Moments of a positive wave function for a sextic potential on the line

(a) A particle on the line has H = −d²/dx² + V with V = x⁶/4 + x⁴/2 − 2x² (ħ²/2m = 1). E₀ is its lowest energy. Enclose E₀ by the method of Handy and Bessis, with no trial state.
(b) E₀ is its lowest energy among odd states. The rest is as in (a).

Bounds are rounded outwards (lower ones down, upper ones up). Gaps and percentages come from the rounded numbers as printed.

(a) The ground state has no node, so work among even states. By symmetry all formulas are written for x > 0.

The lowest eigenfunction ψ is positive, so μₙ = (x²ⁿ e^(−x⁴/8 − x²/4), ψ) are moments of a positive measure; set μ₀ = 1. Moving H onto the test function gives Eμₙ = (H(x²ⁿ e^(−x⁴/8 − x²/4)), ψ), which fixes each next moment.

Eμ₀ = μ₀/2 − 3μ₁/4 gives μ₁ = (2 − 4E)/3. Now μ₁ ≥ 0, that is E ≤ 0.5.

Eμ₁ = −2μ₀ + 5μ₁/2 + 5μ₂/4 gives μ₂ = (−16E² + 48E + 4)/15. By Cauchy–Schwarz, μ₀μ₂ − μ₁² ≥ 0, that is −16E² + 28E − 1 ≥ 0. Its real zeros are near 0.03647 and 1.71. It is negative for E ≤ 0.036, so E₀ > 0.036.

Eμ₂ = −12μ₁ + 9μ₂/2 + 13μ₃/4 gives μ₃ = (−64E³ + 480E² − 1808E + 408)/195. By Cauchy–Schwarz, μ₁μ₃ − μ₂² ≥ 0, that is −64E⁴ + 304E³ + 396E² − 976E + 121 ≥ 0. Its real zeros are near −2.06, 0.13171, 1.29 and 5.39. It is negative on [0.132, 0.5], so E₀ < 0.132.

Eμ₃ = −30μ₂ + 13μ₃/2 + 21μ₄/4 gives μ₄ = (−256E⁴ + 3584E³ − 44672E² + 123520E − 4368)/4095. By Cauchy–Schwarz, μ₂μ₄ − μ₃² ≥ 0, that is −256E⁶ + 3008E⁵ + 14192E⁴ − 123712E³ − 9448E² + 270932E − 29085 ≥ 0. Its real zeros are near −6.69, −1.49, 0.108334, 1.58, 5.04 and 13.2. It is negative on [0.036, 0.1083], so E₀ > 0.1083.

So 0.1083 ≤ E₀ ≤ 0.1320, a gap of 1.7% of the zero-point energy (1.38). Numerically (uncertified) E₀ ≈ 0.11474. On the same scale the lower bounds 0.0360 and 0.1083 miss it by 5.7% and 0.47%, and the upper bounds 0.5000 and 0.1320 by 28% and 1.3%.

(b) Writing ψ = xf(|x|) makes f a radial function in 3 dimensions, with ∇²f = f″ + 2f′/x and weight x². Below, x stands for |x|.

The lowest eigenfunction f is positive, so μₙ = (x²ⁿ e^(−x⁴/8 − x²/4), f) are moments of a positive measure; set μ₀ = 1. Moving H onto the test function gives Eμₙ = (H(x²ⁿ e^(−x⁴/8 − x²/4)), f), which fixes each next moment.

Eμ₀ = 3μ₀/2 + μ₁/4 gives μ₁ = 4E − 6. Now μ₁ ≥ 0, that is E ≥ 1.5.

Eμ₁ = −6μ₀ + 7μ₁/2 + 9μ₂/4 gives μ₂ = (16E² − 80E + 108)/9. By Cauchy–Schwarz, μ₀μ₂ − μ₁² ≥ 0, that is −16E² + 44E − 27 ≥ 0. Its real zeros are near 0.924 and 1.82569. It is negative for E ≥ 1.826, so E₀ < 1.826.

Eμ₂ = −20μ₁ + 11μ₂/2 + 17μ₃/4 gives μ₃ = (64E³ − 672E² + 5072E − 6696)/153. By Cauchy–Schwarz, μ₁μ₃ − μ₂² ≥ 0, that is −64E⁴ + 496E³ + 1604E² − 6912E + 5103 ≥ 0. Its real zeros are near −4.41, 1.10, 1.76183 and 9.30. It is negative on [1.5, 1.761], so E₀ > 1.761.

Eμ₃ = −42μ₂ + 15μ₃/2 + 25μ₄/4 gives μ₄ = (256E⁴ − 4608E³ + 86144E² − 407424E + 509328)/3825. By Cauchy–Schwarz, μ₂μ₄ − μ₃² ≥ 0, that is −256E⁶ + 4288E⁵ + 20688E⁴ − 348352E³ − 135320E² + 2010852E − 1451439 ≥ 0. Its real zeros are near −8.61, −2.81, 0.889, 1.789356, 8.81 and 16.7. It is negative on [1.7894, 1.826], so E₀ < 1.7894.

So 1.7610 ≤ E₀ ≤ 1.7894, a gap of 0.93% of the height above the bottom of the well (3.04). Numerically (uncertified) E₀ ≈ 1.77975. On the same scale the lower bounds 1.5000 and 1.7610 miss it by 9.2% and 0.62%, and the upper bounds 1.8260 and 1.7894 by 1.5% and 0.32%.